Two electrons in a prolate quantum dot

Two electrons in a trap with frequencies 2, 2 and 1 have the relative Hamiltonian H = p² + ¼[4(x² + y²) + z²] + λ/r on ℝ³, in oscillator units, with λ = 4. E₁ ≤ E₂ ≤ … are its singlet levels that are even in z, with angular momentum 0 about that axis.

Bounds, including ρ, are rounded outwards (lower ones down, upper ones up). Gaps come from the printed numbers.

At λ = 0, the levels (i + ½) + 2(j + 1), with i even and j = 0, 2, …, begin with 2.5 at (0, 0), 4.5 at (2, 0), 6.5 at (0, 2), 6.5 at (4, 0) and 8.5 at (2, 2). The tangent 4/r ≥ 6/2.07 − 2r²/2.07³ takes 0.90194 off each squared trap frequency, leaving modes 0.3131 and 1.7601. So E₁ ≥ 4.815 from 2.8986 + 0.5 × 0.3131 + 1 × 1.7601 and E₂ ≥ 5.441 from 2.8986 + 2.5 × 0.3131 + 1 × 1.7601.

Trial functions are rᵏ Y(l, m = 0) exp(−0.35r²), with θ the angle from the z axis and |l| ≤ k ≤ D. H sends rᵏ to [l(l + 1) − k(k + 1)]rᵏ⁻² + λrᵏ⁻¹ + (1.4k + 2.1)rᵏ + (0.51 − 0.75 cos²θ)rᵏ⁺², and between l = 0, 2 and 4, cos²θ has diagonal 1/3, 11/21, 39/77 and couplings √(4/45) and √(16/245).

Levels rise with λ, and if Eₙ₊₁ ≥ ρ, a state with mean η < ρ and variance σ² proves Eₙ ≥ η − σ²/(ρ − η). So start from E₅ ≥ 8.5, and raise λ while the Ritz value of E₄ (D = 28) stays under that.
λ | Ritz values just below η | η − σ²/(ρ − η) | from here on
2.8 | 4.73, 6.09, 7.72 | 8.4254 − (3.4×10⁻¹³)/(8.5 − 8.4254) | E₄ ≥ 8.425

At λ = 4, take ρ = 8.425. On the lowest three Ritz vectors, each negative eigenvalue μ of H − ρ against (H − ρ)² gives one of Lehmann's lower bounds ρ + 1/μ, from E₃ down. E₁'s gap is relative to its Coulomb shift 2.94.
D | functions | E₃ | E₂ | E₁ | σ² for E₁ | gap | time
4 | 9 | [6.67, 8.84] | [5.43, 6.88] | ≤ 5.459 | 0.077 | – | 10 ms
6 | 16 | [6.75, 8.39] | [5.44, 6.77] | [−6.37, 5.45] | 0.0098 | 402% | 10 ms
8 | 25 | [7.27, 8.25] | [6.716, 6.743] | [5.44302, 5.44343] | 0.00085 | 0.014% | 20 ms
12 | 49 | [8.207, 8.224] | [6.740917, 6.740994] | [5.4433446, 5.4433459] | 3.6×10⁻⁶ | 4.4×10⁻⁵% | 40 ms
16 | 81 | [8.22303, 8.22315] | [6.74098458, 6.74098490] | [5.443345611, 5.443345615] | 9.9×10⁻⁹ | 1.4×10⁻⁷% | 50 ms
Neither 4.5 nor 5.441 could have served as Temple's ρ for E₁. E₁'s trial state has weights 0.6984, 0.2724, 0.0272, 0.0018, 0.0001 in l = 0, 2, 4, 6, 8, and under 0.0001 in each other l.